Weighted clusters for the SU(4) Heisenberg model on a partly triangle-decorated hyperhoneycomb lattice, J = (1, 1, 1)

SU(4) spins, each with four colours, sit on the infinite hyperhoneycomb lattice with an extra site joined to both ends of each bond of one kind. Its 3D cell has six sites (A1 to A4, B1, B2), and A2(0,1,0) is A2 shifted by (0,1,0) cells. Each cell's ten bonds form three symmetry classes:
class 1, J₁ = 1: A1–A4, A2–A3 (original bonds, making dimers)
class 2, J₂ = 1: A1–B1, A2–B2, A3–B2, A4–B1 (making three-site paths)
class 3, J₃ = 1: A1–A2, A1–A2(0,1,0), A3–A4(0,0,−1), A3–A4(1,0,−1) (original bonds, making chains)
H = Σ J Pᵢⱼ counts each bond once. Pᵢⱼ swaps two sites' colours. Bound the ground-state energy per site, e.

Bounds are rounded outwards (lower ones down, upper ones up). Unless stated otherwise, gaps and percentages come from the printed numbers.

Let p₁, p₂, p₃ be the means of ⟨P⟩ over each class. Then e = (1/3)p₁ + (2/3)p₂ + (2/3)p₃. The contents of Young diagrams with at most four rows show p₂ ≥ −1 on a bond and p₁ + p₂ + 2p₃ ≥ −3 on a four-arm star (A1, A2, A4, B1, A2(0,1,0)). Multiplying by 1/3 and 1/3 and summing gives e ≥ −1.3334.

Any state bounds e from above. These repeat a unit along the given cell vectors, perhaps with commuting or disjoint gates on top, so that interval arithmetic can evaluate them on the infinite lattice.
optimized unit | repeated by | e ≤
six unentangled spins | (1,0,0) (0,1,0) (0,0,1) | 10⁻⁶
two 6-site clusters | (1,1,−2) (1,0,0) (0,1,0) | −0.9206
two 6-site clusters joined by four 2-site gates | (1,1,−2) (1,0,0) (0,1,0) | −0.9579

For Anderson's cluster bound, spread one cell's total couplings, 2 for p₁, 4 for p₂ and 4 for p₃, over the matching terms in a cluster, to make an operator W. Averaged over its symmetry copies, ⟨W⟩ = 6e in the ground state, so e ≥ λ/6 for its lowest eigenvalue λ. The weights can be tuned, and other terms added with weights that cancel over equivalent places, since neither changes that average. These are four of 23 clusters tried with tuned weights, each the best trade-off of bound and simplicity in its size range, except III, picked as a weaker contrast:
I, a class-3 bond with four of its six neighbours: A1, A2, B1, A4, B2, A1(0,−1,0)
II, a class-3 bond with five of its six neighbours and one further site: A1, A2, B1, A4, B2, A3, A1(0,−1,0), B1(0,−1,0)
III, A1 with three of its four neighbours and four further sites: A1, A4, A2, A2(0,1,0), B2, B2(0,1,0), A3(0,0,1), A3(−1,0,1)
IV, a class-3 bond with its six neighbours and two further sites: A1, A2, B1, B2, A3, A4, A1(0,−1,0), A2(0,1,0), B1(0,−1,0), B2(0,1,0)

The table has certified lower bounds on e, with the number of free weights in brackets. The gap is from a row's best bound to the best trial state's energy, relative to 1.3746, that state's depth below the infinite-temperature energy 5/12.
cluster | sites | bonds by class | equal weights | tuned weights | added pair terms | added three-site terms | gap | seconds
I | 6 | 1+3+2 | −1.3986 | −1.3214 (3) | −1.2770 (5) | −1.2734 (8) | 23% | 0.3
II | 8 | 2+5+2 | −1.2574 | −1.1816 (6) | −1.1401 (15) | −1.1316 (39) | 13% | 2
III | 8 | 1+2+4 | −1.3610 | −1.3080 (1) | −1.2974 (3) | −1.2950 (8) | 25% | 0.8
IV | 10 | 2+6+3 | −1.2671 | −1.1650 (3) | −1.1166 (9) | not run | 12% | 5
On IV, tuned weights close 33% of the gap from −1.2671 and added pair terms 16%.

Number the sites of IV from 1 to 10. Each row's terms share its weight evenly.
for | terms | equal weight | mean in a ground state of that W | tuned weight
p₁ | 1–6, 2–5 | 2 | −0.897 | 2
p₂ | 1–3, 2–4 | 4/3 | −0.863 | 2.8
p₂ | 3–6, 4–5 | 4/3 | −0.997 | −0.3
p₂ | 7–9, 8–10 | 4/3 | −0.699 | 1.5
p₃ | 1–2 | 4/3 | −0.143 | 2.4
p₃ | 1–8, 2–7 | 8/3 | −0.827 | 1.6
Equal weights let p₃ be −0.827 on 1–8 but −0.143 on the equivalent 1–2. Tuning gives these two terms the weights 0.80 and 2.4, and both means become −0.467 in a mixture of the tuned W's lowest states. For the Young diagrams [4,2,2,2], [3,3,2,2], [4,3,2,1], [3,3,3,1], [5,2,2,1], W's lowest levels are −6.9899, −6.9812, −6.7946, −6.7924, −6.7745, and no other sector goes below the least of them. With these rounded weights, interval Cholesky factorization proves W ≥ −6.9900, so e ≥ −1.1650.

That optimum still tells apart operators that the lattice makes equivalent. Added terms equalize the sets (a), (b) and (c) in turn, each the best of up to four tried, using four of the six further free weights.
set | added terms | mean just before its turn | weight
(a) | P on 1–4, 2–3 | 0.040 | 0.276
(a) | P on 1–10, 2–9 | −0.019 | 0.422
(a) | P on 3–8, 4–7 | −0.523 | −0.698
(b) | P on 1–5, 2–6 | 0.313 | 0.308
(b) | P on 5–7, 6–8 | −0.331 | −0.308
(c) | P on 3–5, 4–6 | 0.414 | 0.104
(c) | P on 5–9, 6–10 | 0.112 | −0.104
The six earlier weights are now 2, 4.085, −0.181, 0.096, 1.897, 2.103. With this rounding, W ≥ −6.7116, so e ≥ −1.1186, a gain of 0.0464. With unrounded weights, the three steps bring 56%, 37% and 7% of the gain. The table's −1.1166 comes from a separate certificate, with all nine free weights tuned to seven decimals.

The best lower bound is the table's entry for IV with added pair terms, whose certificate isn't printed. So −1.1166 ≤ e ≤ −0.9579, which is 0.9579 to 1.1166 below the unentangled state's 0.
uncertified mean | optimum of cluster IV | best trial state | difference × coefficient in e
p₁ | −0.7226 | −0.8448 | −0.0407
p₂ | −0.9065 | −0.9364 | −0.0199
p₃ | −0.4070 | −0.0782 | 0.2192
The last column adds up to 0.1586, which differs from cluster IV's gap of 0.1587 owing to rounding.

Retuning cluster II, without added terms, at other values of J₃ gives these bounds, beside its uncertified means:
J₃ | e ≥ | p₁ | p₂ | p₃
0.25 | −1.0085 | −0.97 | −0.99 | −0.14
0.5 | −1.0436 | −0.90 | −0.97 | −0.29
0.75 | −1.1037 | −0.80 | −0.94 | −0.42
1.25 | −1.2711 | −0.66 | −0.86 | −0.57
1.5 | −1.3720 | −0.60 | −0.80 | −0.64
2 | −1.6188 | −0.31 | −0.60 | −0.84
Used as a trial state at another J₃, the original ground state has energy e + ((2/3)p₃)(J₃ − 1), which can't be below that row's bound. Since e ≤ −0.9579, J₃ = 2 gives p₃ ≥ (−1.6188 + 0.9579)/(2/3) ≥ −0.992 and J₃ = 0.25 gives p₃ ≤ (−1.0085 + 0.9579)/(−0.5) ≤ 0.102.